Bound states of a waveguide link with two leads

· · ↑ · ↑
· A B C D
· E · · ·
F G H · ·

A to H are unit squares. Each arrow continues its row or column to infinity. With hard walls, bound the eigenvalues λₙ of −∇² below the continuum.

Bounds are rounded outwards (lower ones down, upper ones up). Gaps and binding energies come from the printed numbers.

The leads are 1 wide, so the continuum's edge is π² = 9.869604. Hersch's method gives each shared border its own number p, and adds p∫ψ² over that border to the energy on one side and −p∫ψ² on the other, which changes nothing in total. Each piece then separates into intervals with these Robin coefficients at their ends (∞ at walls), and λ₁ is at least the lowest piece's level. The table gives each interval's two coefficients and its ground state, with rounded constants and coordinates measured within the piece, and adds up the exact levels, each rounded down.

piece | x ends: ground state | y ends: ground state | level ≥
A | (∞, −0.3): sin(1.35x) | (1.6, ∞): sin(2.20(1−y)) | 1.82 + 4.83 = 6.65
B | (0.3, 1.7): cos(1.20x − 0.24) | (∞, 1.81): sin(2.25y) | 1.44 + 5.05 = 6.49
C | (−1.7, 0.4): cosh(1.76(1−x) + 0.23) | (∞, ∞): sin(πy) | −3.12 + 9.86 = 6.74
D | (−0.4, ∞): sin(1.26(1−x)) | (∞, 1.81): sin(2.25y) | 1.59 + 5.05 = 6.64
E | (∞, ∞): sin(πx) | (−0.7, −1.6): cosh(1.81y − 0.41) | 9.86 − 3.27 = 6.59
F | (∞, −1.9): sinh(1.80x) | (∞, ∞): sin(πy) | −3.24 + 9.86 = 6.62
G | (1.9, 1.9): cos(1.69x − 0.84) | (∞, 0.7): sin(1.92y) | 2.85 + 3.68 = 6.53
H | (−1.9, ∞): sinh(1.80(1−x)) | (∞, ∞): sin(πy) | −3.24 + 9.86 = 6.62

The leads at B and D, with p = −1.81, have π² − 1.81² ≥ 6.59. So λ₁ ≥ 6.49.

Cutting off a lead 1.5 widths down with a Robin wall of coefficient κ leaves a tail that costs at least its threshold minus κ². So λₙ is at least the smaller of that and the cut region's n-th level, which finite elements bound by Lehmann–Goerisch. The same functions, with tails that decay at the rate κ, give upper bounds. Binding is the edge minus the upper bound.

n | κ | lower | upper | binding/edge | gap/binding
1 | 1.513 | 7.57904 | 7.57925 | 23.2% | 0.0092%
2 | 1.323 | 8.11622 | 8.11652 | 17.8% | 0.017%
3 | 0.7589 | 9.29325 | 9.29347 | 5.84% | 0.038%

Neumann cuts at the arrows' tails leave level 4 at or above 10.74, so exactly three levels lie below the edge. The maps give the trial probabilities in percent (uncertified), with the sign of ψ, or ± where both signs matter.

n = 1, with 12% in the leads:
 · 19 46  7  1
 ·  7  ·  ·  ·
 1  6  1  ·  ·

n = 2, with 3% in the leads:
  ·  ±1  −8  −2  <1
  · +14   ·   ·   ·
 +8 +56  +8   ·   ·

n = 3, with 33% in the leads:
  ·  −3  −2 +15 +45
  ·  −1   ·   ·   ·
 <1  +1  <1   ·   ·